Ising chain, with J₁, J₃, J₄ and h

An infinite chain has spins σ = ±1. The energy is the sum over i of w = J₁σᵢ₋₁σᵢ + J₃σᵢ₋₃σᵢ + J₄σᵢ₋₄σᵢ − hσᵢ. Bound the least energy per site, E₀, over all sequences, for (J₁, J₃, J₄, h) = (−2, 2, 1, 1), (−3, 3, 2, 1) and (1, 4, 1, 1).

A sequence is a walk v → v′ on 16 states, the last four symbols, and w(x) is the cost of appending x. For any function u, u(v′) − u(v) telescopes, so E₀ ≥ min [w + u(v′) − u(v)] over all steps. Any cycle's mean cost is an upper bound, and the best u reaches the minimum mean cycle.

For (−2, 2, 1, 1), no step is cheaper than appending + to −−++, so E₀ ≥ −2 − 2 − 1 − 1 = −6.

v | w(+) | w(−)
++++ | 0 | 0
+++− | 4 | −4
++−+ | 0 | 0
++−− | 4 | −4
+−++ | −4 | 4
+−+− | 0 | 0
+−−+ | −4 | 4
+−−− | 0 | 0
−+++ | −2 | 2
−++− | 2 | −2
−+−+ | −2 | 2
−+−− | 2 | −2
−−++ | −6 | 6
−−+− | −2 | 2
−−−+ | −6 | 6
−−−− | −2 | 2

Write the state as abde. A linear program finds the best polynomial u of each degree.
Karp's algorithm finds the cycle (++++−−−), which gives E₀ ≤ −22/7. Gaps are relative to the full range of the energy per site, from the minimum to the maximum mean cycle, 122/21.
Degree 1, 4 coefficients: u = (b + d)/2 gives E₀ ≥ −5, a gap of 32%.
Degree 2, 10 coefficients: u = (3a + 7b + 7d + 7e − 11ab + 2bd + 15de)/14 gives E₀ ≥ −22/7. Then no excess Δ = w + u(v′) − u(v) + 22/7 is negative:

v | u | Δ(+) | Δ(−)
++++ | 15/7 | 22/7 | 0
+++− | −1 | 48/7 | 0
++−+ | −9/7 | 48/7 | 26/7
++−− | −1/7 | 48/7 | 0
+−++ | 17/7 | 0 | 34/7
+−+− | −5/7 | 26/7 | 34/7
+−−+ | −3/7 | 0 | 34/7
+−−− | 5/7 | 0 | 8/7
−+++ | 23/7 | 0 | 6/7
−++− | 1/7 | 26/7 | 6/7
−+−+ | −1/7 | 26/7 | 32/7
−+−− | 1 | 26/7 | 6/7
−−++ | 3/7 | 0 | 62/7
−−+− | −19/7 | 26/7 | 62/7
−−−+ | −17/7 | 0 | 62/7
−−−− | −9/7 | 0 | 36/7

Δ vanishes along +−−− → −−−+ → −−++ → −+++ → ++++ → +++− → ++−− → +−−−, which repeats (++++−−−), so E₀ = (3J₁ − 5J₃ − 5J₄ − h)/7 = −22/7. No other cycle ties. A cheapest fault, …(++++−−−) +++−−− (++++−−−)…, pays 6/7 on −+++ → +++−. Now vary J₃ alone. As E₀ is concave, certificates at the crossings and limits (not shown) prove the whole table.

a ground state | E₀ | range
(+) | J₃ − 2 | J₃ ≤ 0
(++++−−−−) | (−4 − J₃)/2 | 0 ≤ J₃ ≤ 4/3
(++++−−−) | (−12 − 5J₃)/7 | 4/3 ≤ J₃ ≤ 5/2
(+++−−−) | −1 − J₃ | J₃ ≥ 5/2

For (−3, 3, 2, 1), no step is cheaper than appending + to −−++, so E₀ ≥ −3 − 3 − 2 − 1 = −9.

v | w(+) | w(−)
++++ | 1 | −1
+++− | 7 | −7
++−+ | 1 | −1
++−− | 7 | −7
+−++ | −5 | 5
+−+− | 1 | −1
+−−+ | −5 | 5
+−−− | 1 | −1
−+++ | −3 | 3
−++− | 3 | −3
−+−+ | −3 | 3
−+−− | 3 | −3
−−++ | −9 | 9
−−+− | −3 | 3
−−−+ | −9 | 9
−−−− | −3 | 3

Karp's algorithm finds the cycle (++++−−−), which gives E₀ ≤ −5. Gaps are relative to the full range, 26/3.
Degree 1, 4 coefficients: u = (b + d)/2 gives E₀ ≥ −8, a gap of 35%.
Degree 2, 10 coefficients: u = (a + b + d + e − 3ad + 3be)/2 gives E₀ ≥ −5. Then no excess Δ = w + u(v′) − u(v) + 5 is negative:

v | u | Δ(+) | Δ(−)
++++ | 2 | 6 | 0
+++− | −2 | 18 | 0
++−+ | 4 | 0 | 0
++−− | 0 | 12 | 0
+−++ | −2 | 6 | 12
+−+− | 0 | 6 | 0
+−−+ | 0 | 0 | 12
+−−− | 2 | 0 | 0
−+++ | 4 | 0 | 2
−++− | 0 | 12 | 2
−+−+ | 0 | 0 | 8
−+−− | −4 | 12 | 8
−−++ | 0 | 0 | 14
−−+− | 2 | 0 | 2
−−−+ | −4 | 0 | 20
−−−− | −2 | 0 | 8

Δ vanishes along +−−− → −−−+ → −−++ → −+++ → ++++ → +++− → ++−− → +−−−, which repeats (++++−−−), so E₀ = (3J₁ − 5J₃ − 5J₄ − h)/7 = −5. Other cycles, such as (++++−−−−), have no excess either. In all, 9 steps on 8 states lie on such cycles. The largest eigenvalue of their adjacency matrix is the root 1.0970 of x⁸ − x − 1, whose logarithm, 0.093, is the residual entropy per site. Now vary J₄ alone.

a ground state | E₀ | range
(+) | J₄ − 1 | J₄ ≤ −9/4
(+++−−−) | (−12 − J₄)/3 | −9/4 ≤ J₄ ≤ 9/8
(++++−−−) | (−25 − 5J₄)/7 | 9/8 ≤ J₄ ≤ 2
(++++−−−−) | −3 − J₄ | J₄ ≥ 2

For (1, 4, 1, 1), no step is cheaper than appending + to −−+−, so E₀ ≥ −1 − 4 − 1 − 1 = −7.

v | w(+) | w(−)
++++ | 5 | −5
+++− | 3 | −3
++−+ | 5 | −5
++−− | 3 | −3
+−++ | −3 | 3
+−+− | −5 | 5
+−−+ | −3 | 3
+−−− | −5 | 5
−+++ | 3 | −3
−++− | 1 | −1
−+−+ | 3 | −3
−+−− | 1 | −1
−−++ | −5 | 5
−−+− | −7 | 7
−−−+ | −5 | 5
−−−− | −7 | 7

Karp's algorithm finds the cycle (+−), which gives E₀ ≤ −4. Gaps are relative to the full range, 11.
Degree 1, 4 coefficients: u = e/2 gives E₀ ≥ −6, a gap of 18%.
Degree 2, 10 coefficients: u = (b + d − a − 6ae)/2 gives E₀ ≥ −4. Then no excess Δ = w + u(v′) − u(v) + 4 is negative:

v | u | Δ(+) | Δ(−)
++++ | −5/2 | 9 | 5
+++− | 7/2 | 0 | 0
++−+ | −7/2 | 9 | 5
++−− | 5/2 | 0 | 0
+−++ | −7/2 | 9 | 9
+−+− | 5/2 | 0 | 4
+−−+ | −9/2 | 9 | 9
+−−− | 3/2 | 0 | 4
−+++ | 9/2 | 0 | 0
−++− | −3/2 | 3 | 7
−+−+ | 7/2 | 0 | 0
−+−− | −5/2 | 3 | 7
−−++ | 7/2 | 0 | 4
−−+− | −5/2 | 3 | 11
−−−+ | 5/2 | 0 | 4
−−−− | −7/2 | 3 | 11

Δ vanishes along +−+− → −+−+ → +−+−, which repeats (+−), so E₀ = J₄ − J₁ − J₃ = −4. The only other such cycle, (+++−−−), shares no state with it, so there is no residual entropy. Now vary J₃ alone.

a ground state | E₀ | range
(++−) | J₃ − 1 | J₃ ≤ −1
(++−+−−+−) | (J₃ − 3)/2 | −1 ≤ J₃ ≤ 1/3
(++−+−) | (J₃ − 7)/5 | 1/3 ≤ J₃ ≤ 17/16
(++++−−−) | (−3 − 5J₃)/7 | 17/16 ≤ J₃ ≤ 3/2
(+−) | −J₃ | J₃ ≥ 3/2